The transverse-field Ising model on an elongated pentagonal bipyramid, at Γ = 2

With Pauli matrices on 12 sites, H = C − Γ Σ Xᵢ and C = Σ J ZᵢZⱼ over 25 bonds:
J = 2 on 1–2, 1–5, 1–11, 2–7, 3–8, 4–9, 5–10, 6–7, 6–10, 6–12
J = 1 on 1–6, 2–11, 3–11, 4–11, 5–11, 7–12, 8–12, 9–12, 10–12
J = −1 on 2–3, 3–4, 4–5, 7–8, 8–9, 9–10
Bound the lowest energy E₀.

Bounds are rounded outwards (lower ones down, upper ones up), and the values g(b) are rounded down before they are summed. Errors come from the printed bounds.

C is least, −27, in 2 configurations, such as {1,7…11} down, which frustrates 1–11, 6–12. So −27 − 12×2 = −51 ≤ E₀ ≤ −27. Give each site half of its bonds' energy, of size at most ½Σ|J|. Xᵢ anticommutes with that, so E₀ ≥ −4×√(2² + 2.5²) − 6×√(2² + 3²) − 2×√(2² + 3.5²) ≥ −42.502. That ignores frustration. Sharing out only 0.85C, and bounding the rest by C's minimum, E₀ ≥ −0.15×27 − 4×√(2² + 2.125²) − 6×√(2² + 2.55²) − 2×√(2² + 2.975²) ≥ −42.337.

No off-diagonal element is positive, so E₀ ≥ min Hψ/ψ over configurations, for any ψ > 0 (Barta). Take ψ = r^(C/2) with r = 0.8193. If flipping site i raises C by 2bᵢ, then Hψ/ψ = Σ g(bᵢ) with g(b) = −b/2 − 2×0.8193ᵇ, which is at least −3.996 at b = 7, −3.605 at 6, −3.239 at 5, −2.902 at 4, −2.6 at 3, −2.343 at 2, −2.139 at 1, −2 at 0, −1.942 at −1, −1.98 at −2, −2.137 at −3, −2.439 at −4, −2.918 at −5, −3.613 at −6, −4.572 at −7. The worst configuration at 9 of the 26 values of C:
C | configurations | down spins of the worst | Hψ/ψ
−27 | 2 | {1,7…11} | 4g(6) + 4g(5) + 2g(3) + 2g(2) ≥ −37.262
−23 | 4 | {2…6} | g(7) + 2g(6) + 2g(5) + 2g(4) + 3g(3) + g(2) + g(−2) ≥ −35.611
−21 | 4 | {7…11} | 3g(6) + 4g(5) + 3g(2) + g(1) + g(−3) ≥ −35.076
−9 | 234 | {2,3,4,5} | 2g(6) + 2g(5) + 2g(3) + g(2) + g(1) + 2g(0) + g(−6) + g(−7) ≥ −35.555
1 | 452 | {2,3,5} | g(6) + g(4) + 2g(3) + g(1) + 3g(0) + g(−1) + g(−5) + g(−6) + g(−7) ≥ −32.891
9 | 220 | {3,4,5,8} | g(6) + g(5) + g(1) + 2g(0) + g(−1) + 2g(−3) + g(−4) + 2g(−6) + g(−7) ≥ −33.436
15 | 42 | {3,4} | 4g(3) + g(−2) + 2g(−4) + 3g(−6) + 2g(−7) ≥ −37.241
21 | 16 | {3,4,8} | g(3) + g(1) + g(−1) + g(−2) + g(−3) + 2g(−4) + 3g(−6) + 2g(−7) ≥ −35.659
27 | 4 | {3,8} | 4g(−3) + 4g(−4) + 2g(−6) + 2g(−7) ≥ −34.674
The other 17 values of C give at least −35.324, so Barta's bound is E₀ ≥ −37.262.

The eigenvector certifies −33.12624 ≤ E₀ ≤ −33.12623. It has mean X ≈ 0.51, and weight ≈ 0.40 on the 2 minima of C. Optimized Barta and Rayleigh bounds, with sizes counted after symmetry, and errors from that upper end relative to the 6.12623 that it gains below −27:
  log ψ ∝ C (1 parameter): −37.255 (67%) and −31.896 (20%)
  a weight per bond (9 parameters): −35.192 (34%) and −32.436 (11%)
  + ZᵢZⱼ at distance 2 (18 parameters): −33.929 (13%) and −32.950 (2.9%)
  + all ZᵢZⱼ (22 parameters): −33.780 (11%) and −32.991 (2.2%)
  + any function of each bᵢ (35 parameters, 0.2 s): −33.342 (3.5%) and −33.082 (0.72%)
Minimizing ⟨H⟩ subject only to ⟨O†O⟩ ≥ 0 needs no enumeration. It gives −34.061 (15%; 70 moments) with O spanned by 1 and single Paulis, −34.061 (15%; 197 moments) with bond ZZ too and −33.220 (1.5%; 1568 moments, 2 s) with all bond strings.

The two simple lower bounds at other fields, each retuned, with wC shared out among the sites and the rest bounded by C's minimum:
Γ | w | anticommutation ≥ | r | Barta ≥ | E₀ ≤
0.25 | 0.1 | −28.92 | 0.592 | −27.40 | −27.09
1 | 0.4 | −34.68 | 0.7384 | −30.43 | −28.55
3 | 1 | −50.30 | 0.8634 | −46.07 | −41.07
10 | 1 | −125.07 | 0.952 | −123.44 | −121.35